Ground-state bootstrap of a soft mode with two components

On the whole of ℝ², with ħ = 1, H = ½(p_x² + p_y²) + V and
  V = −0.25(x² + y²) + (x² + y²)² + 0.25x².
Bound the ground energy E₀ on both sides.

Bounds, including derived ones, are rounded outwards (lower ones down, upper ones up). Widths, growth factors and percentages come from the printed numbers, and keep two significant digits.

Expanded, V = x⁴ + 2x²y² + y⁴ − 0.25y². The ground state is invariant under y → −y and x → −x. The partial derivatives of V are
  V_x = 4x³ + 4xy²
  V_y = 4x²y + 4y³ − 0.5y
Stationarity, ⟨[H, O]⟩ = 0, gives
  O = xp_x: ⟨p_x²⟩ = 4⟨x⁴⟩ + 4⟨x²y²⟩
  O = yp_y: ⟨p_y²⟩ = 4⟨x²y²⟩ + 4⟨y⁴⟩ − 0.5⟨y²⟩
So E₀ = ⟨ε⟩, with ε = 3x⁴ + 6x²y² + 3y⁴ − 0.5y².

Every state has ⟨O†O⟩ ≥ 0, and the ground state also has ⟨O†[H, O]⟩ ≥ 0, as O cannot lower its energy. For O = ∂_x + W, with a polynomial W, these are ⟨P⟩ ≥ 0 and ⟨N⟩ ≥ 0, where
  P = xV_x + W² − W_x, N = ½V_xx − 2WV_x + 0.5|∇W|², and likewise in the other variables.

From below:
  O = ∂_x + 1.6x: P₁ = 4x⁴ + 4x²y² + 2.56x² − 1.6
  O = ∂_y + 1.5y: P₂ = 4x²y² + 4y⁴ + 1.75y² − 1.5
  ε − 0.5P₁ − 0.5P₂ = x⁴ + 2x²y² + y⁴ − 1.28x² − 1.375y² + 1.55
This equals 1.07 + 0.2x²y² + vᵀGv, where the positive pivots of G's Gaussian elimination show that it is a sum of squares:
  v = (y², x², 1), G = [1, 0.9, −0.6875; 0.9, 1, −0.64; −0.6875, −0.64, 0.48], pivots ≈ 1.0, 0.19, 0.0050
Hence E₀ ≥ 1.07.

From above:
  O = ∂_x + 2.5x: N₃ = −20x⁴ − 20x²y² + 6x² + 2y² + 3.125
  O = ∂_y + 2.5y: N₄ = −20x²y² − 20y⁴ + 2x² + 8.5y² + 2.875
  −ε − 0.2N₃ − 0.2N₄ = x⁴ + 2x²y² + y⁴ − 1.6x² − 1.6y² − 1.2
This equals −1.86 + vᵀGv:
  v = (x² + y², 1), G = [1, −0.8; −0.8, 0.66], pivots ≈ 1.0, 0.020
Hence E₀ ≤ 1.86.

From below:
  O = ∂_x + 1.28x + 0.626x³ + 0.649xy²: P₅ = 0.391876x⁶ + 0.812548x⁴y² + 0.421201x²y⁴ + 5.60256x⁴ + 5.66144x²y² − 0.2396x² − 0.649y² − 1.28
  O = ∂_x + 1.28x + 0.635x³ + 0.623xy²: N₆ = −5.08x⁶ − 10.064x⁴y² − 4.984x²y⁴ − 8.4254875x⁴ − 8.276927x²y² + 0.1940645y⁴ + 8.4384x² + 2.79744y² + 0.8192
  O = ∂_y + 1.13y + 0.623x²y + 0.648y³: P₇ = 0.388129x⁴y² + 0.807408x²y⁴ + 0.419904y⁶ + 5.40798x²y² + 5.46448y⁴ − 0.623x² − 1.1671y² − 1.13
  O = ∂_y + 1.13y + 0.647x²y + 0.64y³: N₈ = −5.176x⁴y² − 10.296x²y⁴ − 5.12y⁶ + 0.2093045x⁴ − 6.313542x²y² − 6.5568y⁴ + 2.73111x² + 9.2996y² + 0.38845
  ε − 0.602P₅ − 0.0465N₆ − 0.609P₇ − 0.0505N₈ = 0.000310648x⁶ + 0.003839543x⁴y² + 0.006429526x²y⁴ + 0.002838464y⁶ + 0.0084741715x⁴ + 0.0020642765x²y² − 0.00577391925y⁴ − 0.006660455x² + 0.00175114y² + 1.401020475
This equals 1.399 + Σ vᵀGv:
  v = (y², x², 1), G = [0.00102608075, 0.00263213825, −0.00122443; 0.00263213825, 0.0084741715, −0.0033302275; −0.00122443, −0.0033302275, 0.002020475], pivots ≈ 0.0010, 0.0017, 5.4×10⁻⁴
  v = (xy², x³), G = [0.003829526, −0.0002802285; −0.0002802285, 0.000310648], pivots ≈ 0.0038, 2.9×10⁻⁴
  v = (y³, x²y, y), G = [0.002838464, 0.0013, −0.0034; 0.0013, 0.0044, −0.0016; −0.0034, −0.0016, 0.0042], pivots ≈ 0.0028, 0.0038, 1.3×10⁻⁴
Hence E₀ ≥ 1.399.

Give weight 1 to x and y and weight 2 to each momentum. Both conditions, for all O up to a total weight, and stationarity, for products of two such O, form a semidefinite program in the moments. Its least and greatest ⟨H⟩ bound E₀, and its duals are checked exactly. The width between the bounds is relative to the zero-point energy, E₀ − min V ≈ 1.43.

constraints | free moments | lower | upper | width | seconds
⟨V⟩ with position moments only | 5 | −0.0157 | none | — | 0.02
weight 2, without ⟨O†[H, O]⟩ ≥ 0 | 5 | 1.10 | none | — | 0.02
weight 2 (8 operators) | 5 | 1.10 | 1.84 | 0.52 | 0.03
weight 3 (16 operators) | 10 | 1.4077 | 1.454 | 0.032 | 0.05
weight 4 (30 operators) | 16 | 1.4107418 | 1.41112 | 2.6×10⁻⁴ | 0.08
weight 5 (50 operators) | 25 | 1.41074367 | 1.41074395 | 2.0×10⁻⁷ | 0.2

Trial states give E₀ ≤ 1.4168 (Hartree product) and E₀ ≤ 1.41074370 (44 oscillator states a variable). The bootstrap's upper bound passes the first at weight 4.

With constraints left out at weight 4, each bound's distance from the opposite end of the best interval, [1.41074367, 1.41074370], grows by the factor in brackets:

restriction | lower | upper
momenta appear in no product | 1.4015 (×4900) | 1.84 (×1100)
no product of two momenta | 1.41062 (×65) | 1.41134 (×1.6)
no O above weight 2 mixes variables | 1.4017 (×4800) | 1.440 (×78)
⟨O†O⟩ only to weight 3 | 1.4084 (×1200) | 1.4203 (×25)
no O of weight 4 acts on x | 1.4094 (×710) | 1.440 (×78)

The same constraints bound other means. The further columns are uncertified.

mean of | certified at weight 4 | a loose optimum at weight 2, without ⟨O†[H, O]⟩ ≥ 0 | Hartree product state
x² | [0.25702, 0.25729] | 0.31 | 0.25
y² | [0.27282, 0.27308] | 0.34 | 0.27
x²y² | [0.06434, 0.06444] | 0.053 | 0.069
x⁴ | [0.18303, 0.18316] | 0.15 | 0.18
p_x² | [0.98981, 0.99010] | 0.81 | 0.99

O = y − 0.07x²y − 0.08y³ has zero mean, ⟨O[H, O]⟩ ≤ 0.4246 and ⟨O²⟩ ≥ 0.2334, so E₁ − E₀ ≤ 1.820 (diagonalization gives 1.817). A Gaussian with variances 0.25 and 0.26 gives E₀ ≤ 1.4361, above the best upper bound by 1.8% of the zero-point energy. The harmonic approximation min V + ½Σω, with min V ≈ −0.016 and ω ≈ 0.71, 1, gives 0.839, which is provably too low.